Limits on short-range order in an alloy on the cubic lattice of linked octahedra

The infinite cubic lattice of linked octahedra consists of the integer points (x, y, z) with exactly two coordinates divisible by 3, with metric R² = x² + y² + z². A fraction θ of the sites hold solute atoms (n = 1), and the rest host atoms (n = 0). Each symmetry class of pairs has a mean P = ⟨nᵢnⱼ⟩ and a Warren–Cowley parameter α = (P − θ²)/(θ − θ²).

class | R² | example | pairs per site
1 | 1 | (1,0,0) to (2,0,0) | 1/2
2 | 2 | (1,0,0) to (0,1,0) | 2
3 | 4 | (−1,0,0) to (1,0,0) | 1/2

Bound α₃ from both sides, over all arrangements with (θ, α₁, α₂) = (1/2, −0.3, −0.25), (2/5, −0.15, −0.35) or (1/3, 0.7, −0.1).

An inequality that holds in every state of a small cluster can be averaged over all the cluster's symmetry images. That makes it a linear constraint on the moments (θ, P₁, P₂, P₃) in any configuration, periodic or not. Below, a, b, c, … are the values on a cluster's sites, in order, and brackets give the classes of their pairs. Coexisting domains of periodic structures attain any weighted mean of their moments.

For (1/2, −0.3, −0.25), P = (1 + α)/4.
Trivially P₁ ≥ 0, so α₁ ≥ −1. Let I be solute atoms only where x − y + z ≡ 1 mod 3 (6-site cell, space group R3m), with moments (1/2, 0, 1/4, 0). Pure I attains it.
On the pair a (1,0,0), b (2,0,0) [in class 1], L₁ = ⟨b(1−a)⟩ = θ − P₁ ≥ 0.
P₁ = θ − L₁ ≤ 1/2, so α₁ ≤ 1. Let II be the pure host, with moments (0, 0, 0, 0). Let III be the pure solute, with moments (1, 1, 1, 1). The mixture (1/2) II + (1/2) III attains it.

Now fix α₁ = −0.3, so that P₁ = 7/40.
On the equilateral triangle a (1,0,0), b (0,1,0), c (0,0,1) [all pairs in class 2], the integer N = a+b+c has ⟨N⟩ = 3θ and ⟨N²⟩ = 3θ + 6P₂, so (N−1)(N−2) ≥ 0 gives L₂ = 1 − 3θ + 3P₂ ≥ 0.
P₂ = (3θ + L₂ − 1)/3 ≥ 1/6, so α₂ ≥ −1/3. Let IV be solute atoms only at (0,0,−1), (−4,0,0), (0,2,0), (2,3,0), (0,4,0), (1,6,0), (0,8,0), (0,0,1), (1,0,3), (0,1,6), with periods (3,0,3), (0,3,3), (3,6,−6) (30-site cell, space group C2), with moments (1/3, 0, 0, 1/3). Let V be solute atoms only at (0,0,−1), (2,0,0), (0,1,0), (0,0,1), (1,0,3), (0,1,3), with periods (3,3,0), (3,0,3), (0,3,3) (12-site cell, space group I4cm), with moments (1/2, 0, 1/6, 1/3). Let VI be host atoms only where x ≡ 1, 2 mod 3 (6-site cell, space group P4/mmm), with moments (2/3, 2/3, 1/3, 2/3). The mixture (21/80) IV + (19/40) V + (21/80) VI attains it.
On (1,0,0), (0,1,0) [in class 2], L₃ = ⟨b(1−a)⟩ = θ − P₂ ≥ 0.
P₂ = θ − L₃ ≤ 1/2, so α₂ ≤ 1. Let VII be solute atoms only where x + y + z ≡ 0 mod 2 (12-site cell, space group Fm-3m), with moments (1/2, 0, 1/2, 1/2). The mixture (7/40) II + (13/20) VII + (7/40) III attains it.

Now fix α₂ = −0.25, so that P₁ = 7/40 and P₂ = 3/16.
On a (0,−1,0), b (−1,0,0), c (1,0,0), d (0,1,0), e (0,0,1) [ab, ac, ae, bd, be, cd, ce, de in class 2; ad, bc in 3], N = a+b+c+d+e has ⟨N⟩ = 5θ and ⟨N²⟩ = 5θ + 16P₂ + 4P₃, so (N−2)(N−3) ≥ 0 gives L₄ = 3 − 10θ + 8P₂ + 2P₃ ≥ 0.
P₃ = (10θ + L₄ − 3 − 8P₂)/2 ≥ 1/4, so α₃ ≥ 0. Let VIII be solute atoms only at (−1,0,0), (1,0,0), (2,0,0), (0,1,0), (0,2,0), (1,0,3), with periods (3,3,0), (3,0,3), (0,3,3) (12-site cell, space group Fmmm), with moments (1/2, 1/2, 1/6, 1/3). Let IX be solute atoms only where x + y − z ≡ 1, 2 mod 6 (12-site cell, space group R-3m), with moments (1/2, 1/2, 1/4, 0). The mixture (13/20) V + (1/10) VIII + (1/4) IX attains it.
On (−1,0,0), (1,0,0) [in class 3], L₅ = ⟨a(1−b)⟩ = θ − P₃ ≥ 0.
P₃ = θ − L₅ ≤ 1/2, so α₃ ≤ 1. Let X be host atoms only at (0,0,−1), (2,0,0), (0,0,1), (1,0,3), with periods (3,3,0), (3,0,3), (0,3,3) (12-site cell, space group I4/mcm), with moments (2/3, 1/3, 1/3, 2/3). The mixture (3/80) II + (33/80) IV + (1/40) VII + (21/40) X attains it. These bounds on α₃ span 50% of a lone pair's range, −1 to 1.

For (2/5, −0.15, −0.35), P = (4 + 6α)/25, so P₁ = 31/250 and P₂ = 19/250.
On the regular octahedron a (0,0,−1), b (0,−1,0), c (−1,0,0), d (1,0,0), e (0,1,0), f (0,0,1) [ab, ac, ad, ae, bc, bd, bf, ce, cf, de, df, ef in 2; af, be, cd in 3], N = a+b+c+d+e+f has ⟨N⟩ = 6θ and ⟨N²⟩ = 6θ + 24P₂ + 6P₃, so (N−2)(N−3) ≥ 0 gives L₆ = 1 − 4θ + 4P₂ + P₃ ≥ 0.
P₃ = 4θ + L₆ − 1 − 4P₂ ≥ 37/125, so α₃ ≥ 17/30. Let XI be solute atoms only where x − z ≡ 1 mod 3 (6-site cell, space group Amm2), with moments (1/3, 0, 1/12, 0). Let XII be solute atoms only where z ≡ 1, 2 mod 3 (6-site cell, space group P4/mmm), with moments (1/3, 1/3, 0, 1/3). The mixture (29/250) IV + (14/125) XI + (93/250) XII + (2/5) V attains it.
P₃ = θ − L₅ ≤ 2/5, so α₃ ≤ 1. The mixture (7/250) II + (3/5) IV + (18/125) XII + (57/250) X attains it. These bounds on α₃ span 26% of a lone pair's range, −2/3 to 1. They rule out α₃ = 0.

For (1/3, 0.7, −0.1), P = (1 + 2α)/9, so P₁ = 4/15 and P₂ = 4/45.
Trivially P₃ ≥ 0, so α₃ ≥ −1/2. Let XIII be solute atoms only where 3x + y + 3z ≡ 1, 2 mod 6 (12-site cell, space group I4/mmm), with moments (1/6, 1/6, 0, 0). Let XIV be solute atoms only where 3x + y + z ≡ 1, 2 mod 6 (12-site cell, space group Imma), with moments (1/3, 1/3, 1/12, 0). The mixture (1/15) XIII + (1/5) XI + (2/3) XIV + (1/15) IX attains it.
P₃ = θ − L₅ ≤ 1/3, so α₃ ≤ 1. The mixture (11/45) II + (8/15) XII + (1/5) X + (1/45) III attains it. These bounds on α₃ span 100% of a lone pair's range, −1/2 to 1.

The searches whose results were kept took 0.01 s, with candidate clusters and inequalities already listed.